Temple and Lehmann bounds for a Coulomb-plus-logarithmic potential for strangeonium in the p wave

In the continuum in three dimensions, H = −2∇² + V(r), in GeV and GeV⁻¹, for two quarks of mass 0.5, with V(r) = −0.1/r + 0.6 ln r. Bound the lowest level E with ℓ = 1, using N-term polynomials in r times r² e^(−0.4r) or in r² times r² e^(−0.03r²) as reduced radial functions. Errors are relative to the kinetic energy.

Bounds are rounded outwards (lower ones down, upper ones up), and Temple's parameter ρ is rounded down. Errors and the gap come from the printed numbers.

Temple's bound, E ≥ ⟨H⟩ − σ²/(ρ − ⟨H⟩) with σ² = ⟨H²⟩ − ⟨H⟩², follows from (H − E)(H − ρ) ≥ 0. It needs a ρ above ⟨H⟩ and no higher than the rest of this sector's spectrum. Interval arithmetic shows V + 4/r² ≥ 1.7553 + 0.0259545/sinh²(0.11r) − 1.01954842 sech²(0.11r). That Pöschl–Teller potential, a constant plus 2[α²s(s − 1)/sinh²(αr) − α²b(b + 1) sech²(αr)] with α = 0.11, s = 1.65 and b = 6.01, adds 2[−α²(b − s − 2n)²] to that constant for n nodes. It therefore has its second level at 1.7553 + 2[−(0.11·2.36)²] ≈ 1.6205, so take ρ = 1.62. For reference, node counting gives 1.326615538 < E < 1.326615539, with a kinetic energy near 0.310. The tables give the N-term Ritz upper bound, that state's variance and Temple bound, and Lehmann's lower bound. Brackets give errors from the middle of the node count's interval.

For u = r² e^(−0.4r), Hu/u = 3.1/r − 0.32 + 0.6 ln r. ⟨1/r⟩ = 1/5 = 0.2 and ⟨ln r⟩ ≈ 1.7292612, so ⟨H⟩ ≈ 1.3375567. The square is 9.61/r² − 1.984/r + 0.1024 + 0.36 ln²(r) + 3.72 ln(r)/r − 0.384 ln r, so ⟨H²⟩ ≈ 0.5125333 − 0.3968000 + 0.1024000 + 1.1562002 + 1.1005703 − 0.6640363 ≈ 1.810868 and σ² ≈ 0.021810. Temple subtracts 0.021810/0.28244 ≈ 0.07722.
With u normalized and ru added, the matrices of 1, H and H² are S ≈ [[1, 6.25], [6.25, 46.875]], H ≈ [[1.33756, 8.33473], [8.33473, 65.323]] and G ≈ [[1.81087, 11.0725], [11.0725, 91.9837]]. From the unrounded entries, Ritz's equation is λ² − 3.05111λ + 2.29190 ≈ 0. Lehmann's bound, the best Temple bound in the span, is the root below ρ of det(G − ρH − λ(H − ρS)), here λ² − 4.88886λ + 4.71833 ≈ 0.
N | Ritz | its σ² | its Temple bound | Lehmann
1 | 1.338 (3.7%) | 0.0218 | 1.260 (21%) | 1.260 (21%)
2 | 1.338 (3.7%) | 0.0189 | 1.270 (18%) | 1.3233 (1.1%)
3 | 1.32813 (0.49%) | 0.00186 | 1.3217 (1.6%) | 1.32586 (0.24%)
4 | 1.326664 (0.016%) | 0.000165 | 1.32610 (0.17%) | 1.32640 (0.070%)
6 | 1.326628 (0.0040%) | 0.0000405 | 1.32648 (0.044%) | 1.326573 (0.014%)
8 | 1.32661565 (0.000036%) | 1.96×10⁻⁶ | 1.3266089 (0.0021%) | 1.3266127 (0.00092%)
At N = 8 (0.2 s), the Ritz state's innermost 1% of probability carries 92% of σ², and its outermost 1% carries 1%. The node count's ρ = 1.638 would take Lehmann's bound to 1.3266130 (0.00082%).

For u = r² e^(−0.03r²), Hu/u = −0.1/r + 0.6 − 0.0072r² + 0.6 ln r. ⟨1/r⟩ = 2√6/(15√π) ≈ 0.184263546, ⟨r²⟩ = 125/3 ≈ 41.6666667 and ⟨ln r⟩ ≈ 1.75828368, so ⟨H⟩ ≈ 1.33654385. The square is 0.01/r² − 0.12/r + 0.36 + 0.00144r − 0.00864r² + 0.00005184r⁴ + 0.36 ln²(r) − 0.12 ln(r)/r + 0.72 ln r − 0.00864r² ln r, so ⟨H²⟩ ≈ 0.0004000 − 0.0221116 + 0.3600000 + 0.0088447 − 0.3600000 + 0.1260000 + 1.1570943 − 0.0357788 + 1.2659642 − 0.7049821 ≈ 1.7954307 and σ² ≈ 0.0090812. Temple subtracts 0.0090812/0.28346 ≈ 0.03204.
Adding r²u gives S ≈ [[1, 41.6667], [41.6667, 2430.56]], H ≈ [[1.33654, 55.8429], [55.8429, 3512.62]] and G ≈ [[1.79543, 75.2485], [75.2485, 5172.76]]. From the unrounded entries, Ritz's equation is λ² − 3.034930λ + 2.269934 ≈ 0. Lehmann's is λ² − 3.295247λ + 2.596940 ≈ 0.
N | Ritz | its σ² | its Temple bound | Lehmann
1 | 1.3366 (3.2%) | 0.00908 | 1.304 (7.3%) | 1.304 (7.3%)
2 | 1.3365 (3.2%) | 0.00908 | 1.304 (7.3%) | 1.304 (7.3%)
3 | 1.3285 (0.61%) | 0.00352 | 1.316 (3.4%) | 1.3192 (2.4%)
4 | 1.32802 (0.45%) | 0.00294 | 1.3179 (2.8%) | 1.3193 (2.4%)
6 | 1.32701 (0.13%) | 0.00134 | 1.3224 (1.4%) | 1.3231 (1.1%)
8 | 1.32678 (0.053%) | 0.000742 | 1.3242 (0.78%) | 1.3245 (0.68%)
At N = 8 (0.8 s), the Ritz state's innermost 1% of probability carries 60% of σ², and its outermost 1% carries 5%.

With ρ = 1.62, the tables give at best 1.3266127 ≤ E ≤ 1.32661565, a gap of 0.00095%.